Weighted clusters for a Kitaev–Heisenberg-type model on a three-coordinated hexagonal net, K = (1, 1), J = −0.1

Spins 1/2 with Pauli matrices σ = (X, Y, Z) sit on an infinite three-coordinated hexagonal net. Its 3D cell has six sites (A1 to A6), and A2(0,1,0) is A2 shifted by (0,1,0) cells. Each cell's nine bonds form two symmetry classes:
class 1, K₁ = 1: x-bonds A1–A2(0,1,0), A3–A4(1,0,0), A5–A6(−1,−1,0); y-bonds A1–A2, A3–A4, A5–A6 (making chains)
class 2, K₂ = 1: z-bonds A1–A6(0,0,1), A2–A3, A4–A5 (making dimers)
H = Σ K σᵞᵢσᵞⱼ + J Σ σᵢ·σⱼ counts each bond once, with J = −0.1. Here γ is the bond's own axis. Bound the ground-state energy per site, e.

Bounds are rounded outwards (lower ones down, upper ones up). Unless stated otherwise, gaps and percentages come from the printed numbers.

Let k₁, k₂ be the means of ⟨σᵞσᵞ⟩ over each class and c₁, c₂ those of ⟨σ·σ⟩ over each class. Then e = k₁ + 0.5 k₂ − 0.1 c₁ − 0.05 c₂. A symmetry that permutes the bonds' axes permutes X, Y and Z with them, by a rotation that includes time reversal if the permutation is odd. One bond is diagonal in Bell states, with levels −0.7, −1.1, 0.9, 0.9. Term by term, e ≥ −(3/2) × 1.1 = −1.6500.

Any state bounds e from above. These repeat a unit along the given cell vectors, perhaps with commuting or disjoint gates on top, so that interval arithmetic can evaluate them on the infinite lattice.
optimized unit | repeated by | e ≤
twelve unentangled spins | (1,0,0) (0,1,0) (0,0,2) | −0.55 + 10⁻⁶
twelve spins with 18 commuting gates exp(−iθSᶻSᶻ), one a bond, in local axes | (1,0,0) (0,1,0) (0,0,2) | −0.7749
one 13-site and one 11-site cluster | (2,0,0) (1,0,−1) (0,2,0) | −0.7205
one 15-site and one 9-site cluster joined by four 4-site, two 3-site and one 2-site gate | (1,2,0) (1,0,0) (0,0,2) | −0.7898

For Anderson's cluster bound, spread one cell's total couplings, 6 for k₁, 3 for k₂, −0.6 for c₁ and −0.3 for c₂, over the matching terms in a cluster, to make an operator W. Averaged over its symmetry copies, ⟨W⟩ = 6e in the ground state, so e ≥ λ/6 for its lowest eigenvalue λ. The weights can be tuned, and other terms added with weights that cancel over equivalent places, since neither changes that average. These are five of 40 clusters tried with tuned weights, each the best trade-off of bound and simplicity in its size range, except V, picked as a weaker contrast:
I, A1 with its three neighbours: A1, A6(0,0,1), A2, A2(0,1,0)
II, A1 with two of its three neighbours and four further sites: A1, A2, A2(0,1,0), A3, A3(0,1,0), A1(0,1,0), A1(0,−1,0)
III, A1 with its three neighbours and four further sites: A1, A6(0,0,1), A2, A2(0,1,0), A3, A3(0,1,0), A1(0,1,0), A1(0,−1,0)
IV, A1 with its three neighbours and six further sites: A1, A6(0,0,1), A2, A2(0,1,0), A3, A3(0,1,0), A5(0,0,1), A5(1,1,1), A1(0,1,0), A1(0,−1,0)
V, a class-2 bond with its four neighbours and four further sites: A1, A6(0,0,1), A2, A2(0,1,0), A5(0,0,1), A5(1,1,1), A3, A3(0,1,0), A4(0,0,1), A4(1,1,1)

The table has certified lower bounds on e, with the number of free weights in brackets. The gap is from a row's best bound to the best trial state's energy, relative to that energy's magnitude, 0.7898.
cluster | sites | bonds by class | equal weights | tuned weights | added pair terms | added four-site terms | gap | seconds
I | 4 | 2+1 | −0.9382 | none free | none free | none free | 19% | <0.1
II | 7 | 4+2 | −0.9228 | −0.9182 (2) | −0.9035 (11) | −0.9027 (27) | 14% | 0.5
III | 8 | 4+3 | −0.9478 | −0.9090 (4) | −0.9006 (20) | not run | 14% | 0.5
IV | 10 | 6+3 | −0.9114 | −0.8800 (6) | −0.8611 (30) | not run | 9.0% | 2
V | 10 | 4+5 | −1.0108 | −0.9176 (2) | −0.9031 (7) | not run | 14% | 1
On IV, tuned weights close 26% of the gap from −0.9114 and added pair terms 16%. The 8 sites of III beat the 10 of V by 0.0025.

Number the sites of IV from 1 to 10. Each row's terms share its weight evenly.
for | terms | equal weight | mean in a ground state of that W | tuned weight
k₁ | 1–3, 1–4 | 2 | −0.438 | 3.43
k₁ | 2–7, 2–8 | 2 | −0.624 | 1.28
k₁ | 3–10, 4–9 | 2 | −0.624 | 1.29
k₂ | 1–2 | 1 | −0.438 | 1.72
k₂ | 3–5, 4–6 | 2 | −0.624 | 1.28
c₁ | 1–3, 1–4 | −0.2 | 0.336 | −0.34
c₁ | 2–7, 2–8 | −0.2 | 0.522 | −0.13
c₁ | 3–10, 4–9 | −0.2 | 0.522 | −0.13
c₂ | 1–2 | −0.1 | 0.336 | −0.17
c₂ | 3–5, 4–6 | −0.2 | 0.522 | −0.13
Equal weights let k₁ be −0.624 on 2–7 but −0.438 on the equivalent 1–3. Tuning gives these two terms the weights 0.64 and 1.7, and both means become −0.545 in a mixture of the tuned W's lowest states. With these rounded weights, interval Cholesky factorization proves W ≥ −5.2795, so e ≥ −0.8800.

That optimum still tells apart operators that the lattice makes equivalent. Added terms equalize the sets (a), (b) and (c) in turn, each the best of up to four tried, using five of the 24 further free weights.
set | added terms | mean just before its turn | weight
(a) | X₁X₆, Y₁Y₅ | −0.251 | −0.02
(a) | X₁X₈, Y₁Y₇ | −0.271 | 0.05
(a) | X₂X₄, Y₂Y₃ | −0.276 | 0.1
(a) | X₅X₁₀, Y₆Y₉ | −0.423 | −0.13
(b) | X₂X₁₀, Y₂Y₉ | −0.280 | −0.16
(b) | X₄X₅, Y₃Y₆ | −0.131 | 0.16
(c) | Z₂Z₉, Z₂Z₁₀ | −0.248 | 0.12
(c) | Z₃Z₆, Z₄Z₅ | −0.369 | −0.12
The ten earlier weights are now 3.27, 1.36, 1.37, 1.69, 1.31, −0.46, −0.08, −0.06, −0.18, −0.12. With this rounding, W ≥ −5.2513, so e ≥ −0.8753, a gain of 0.0047. With unrounded weights, the three steps bring 28%, 46% and 26% of the gain. The table's −0.8611 comes from a separate certificate, with all 30 free weights tuned to seven decimals.

The best lower bound is the table's entry for IV with added pair terms, whose certificate isn't printed. So −0.8611 ≤ e ≤ −0.7898, which is 0.2398 to 0.3111 below the unentangled state's −0.55.
uncertified mean | optimum of cluster IV | best trial state | difference × coefficient in e
k₁ | −0.5353 | −0.4117 | 0.1236
k₂ | −0.5354 | −0.6315 | −0.0481
c₁ | 0.3870 | 0.7048 | −0.0318
c₂ | 0.3866 | −0.1625 | 0.0275
The last column adds up to 0.0712, which differs from cluster IV's gap of 0.0713 owing to rounding.

Retuning cluster IV, without added terms, at other values of J gives these bounds, beside its uncertified means:
J | e ≥ | k₁ | k₂ | c₁ | c₂
−0.7 | −1.3228 | −0.49 | −0.49 | 0.56 | 0.55
−0.5 | −1.1620 | −0.52 | −0.52 | 0.52 | 0.52
−0.3 | −1.0135 | −0.53 | −0.53 | 0.47 | 0.47
0.1 | −1.0436 | −0.55 | −0.55 | −1.50 | −1.50
0.3 | −1.4981 | −0.54 | −0.54 | −1.52 | −1.52
0.7 | −2.4183 | −0.53 | −0.53 | −1.54 | −1.54
Used as a trial state at another J, the original ground state has energy e + (c₁ + 0.5 c₂)(J + 0.1), which can't be below that row's bound. Since e ≤ −0.7898, J = 0.1 gives c₁ + 0.5 c₂ ≥ (−1.0436 + 0.7898)/0.2 ≥ −1.269 and J = −0.7 gives c₁ + 0.5 c₂ ≤ (−1.3228 + 0.7898)/(−0.6) ≤ 0.889.